Weighted Anderson clusters for the spin-3/2 Heisenberg zigzag ladder with unequal legs

Each cell n ∈ ℤ has spins aₙ and bₙ of length 3/2 (ħ = 1), and

H = Σₙ [aₙ·bₙ + bₙ·aₙ₊₁ + 2 aₙ·aₙ₊₁ + 1.5 bₙ·bₙ₊₁].

Bound the ground-state energy per cell, e, by sharing each coupling among its copies in a finite cluster, equally and then optimally.

Gaps come from the printed, rounded bounds. A tiny safety margin can put a bound just below a level that is a round number.

If the translates of K add up to H, then e is at least K's lowest level. All bounds are verified and rounded outwards. On the consecutive sites a₁, b₁, a₂, b₂ (written a₁…b₂), equal shares give

K = (1/2) (a₁·b₁ + a₂·b₂) + b₁·a₂ + 2 a₁·a₂ + (3/2) b₁·b₂.

For total spin 0, with a₁ + b₁ of length 0, 1, 2 or 3, the matrix is [[−15/4, −25√3/8, 0, 0], [−25√3/8, −5, −√15, 0], [0, −√15, −15/2, −3√35/8], [0, 0, −3√35/8, −45/4]]. The lowest sectors of K begin at −13.125 for total spin 0 (4 multiplets), −12.123 for 1 (9), −9.836 for 2 (11) and −6.283 for 3 (10). So e ≥ −13.125.

On a₁…a₃, equal shares give

K = (1/2) (a₁·b₁ + a₂·b₂ + b₁·a₂ + b₂·a₃) + a₁·a₂ + a₂·a₃ + (3/2) b₁·b₂.

The lowest sectors of K begin at −11.600 for total spin ½ (20 multiplets), −11.9382 for 3/2 (34), −10.246 for 5/2 (36) and −7.260 for 7/2 (30). So e ≥ −11.939.

The lowest multiplet has ⟨a₁·b₁⟩ = −0.57 and ⟨a₂·b₂⟩ = −0.09; ⟨b₁·a₂⟩ = −0.09 and ⟨b₂·a₃⟩ = −0.57. To first order, moving part of a positive coupling to a copy with a higher mean raises the level. Optimizing and rounding gives

K = a₂·b₂ + b₁·a₂ + a₁·a₂ + a₂·a₃ + 1.5 b₁·b₂.

The lowest sectors of K begin at −10.125 for total spin ½, −11.62500 for 3/2, −11.62500 for 5/2 and −10.125 for 7/2. So e ≥ −11.62501.

Matrix-product states of bond dimension χ give e ≤ −8.920 (χ = 2), −9.650 (χ = 4), −9.901 (χ = 8), −9.996 (χ = 16), −10.067 (χ = 32) and −10.111 (χ = 48). For 5 of the 8 clusters tried, picked by their results, the table has the lower bound with equal shares, that level's total spin, and the bound with optimized shares. A gap is the distance to −10.111 as a fraction of |e| ≈ 10.111.

cluster | spins | states | equal shares | total spin | gap | optimized | gap | time
a₁…b₂ | 4 | 256 | −13.125 | 0 | 30% | −13.125 | 30% | 0.02 s
a₁…a₃ | 5 | 1024 | −11.939 | 3/2 | 18% | −11.62501 | 15% | 0.04 s
a₁…b₃ | 6 | 4096 | −11.000 | 1 | 8.8% | −10.814 | 7.0% | 0.2 s
a₁…a₄ | 7 | 16384 | −11.190 | ½ | 11% | −10.752 | 6.3% | 0.7 s
b₁…b₄ | 7 | 16384 | −11.265 | ½ | 11% | −10.761 | 6.4% | 0.6 s

So −10.752 ≤ e ≤ −10.111. The lower bound comes from the row a₁…a₄, by a separate certificate that is not printed. On a₁…b₃ optimizing gains 0.186. With the rest kept equal, reweighting aₙ·bₙ and bₙ·aₙ₊₁ alone recovers 98% of the unrounded gain; aₙ·aₙ₊₁ alone, 5%; bₙ·bₙ₊₁ alone, 12% (separate gains need not add up).

On a₁…a₄, the rounded shares below, listed from left to right, prove e ≥ −10.753. This cluster's −10.752 in the table above uses the shares before rounding. At the optimum, some state of the lowest level gives all copies of a term one mean. The means are uncertified.

term | copies' means at equal shares | new shares | common mean at the optimum | trial state
aₙ·bₙ | −1.65, −0.48, 0.49 | 0.06, 0.64, 0.3 | −0.396 | −0.222
bₙ·aₙ₊₁ | 0.49, −0.48, −1.65 | 0.31, 0.63, 0.06 | −0.395 | −0.384
aₙ·aₙ₊₁ | −2.99, −2.51, −2.99 | 0.49, 1.02, 0.49 | −2.841 | −2.718
bₙ·bₙ₊₁ | −2.96, −2.96 | 0.75, 0.75 | −2.853 | −2.713

Periodic rings have the uncertified energies per cell −8.3423 for 3 cells (above [−10.752, −10.111]) and −10.5592 for 4 (inside).

With coupling J on bₙ·bₙ₊₁, the cluster a₁…a₃ has these rounded best shares. The upper bounds use χ ≤ 16.

J | equal-share bound | shares of aₙ·bₙ | bₙ·aₙ₊₁ | aₙ·aₙ₊₁ | e ≥ | e ≤
0.375 | −8.089 | 0.32, 0.68 | 0.68, 0.32 | 1, 1 | −7.715 | −7.009
0.75 | −9.243 | 0.22, 0.78 | 0.78, 0.22 | 1, 1 | −8.941 | −7.974
2.25 | −14.687 | 0, 1 | 1, 0 | 1, 1 | −14.438 | −12.056
3 | −17.458 | 0, 1 | 1, 0 | 1, 1 | −17.25001 | −14.143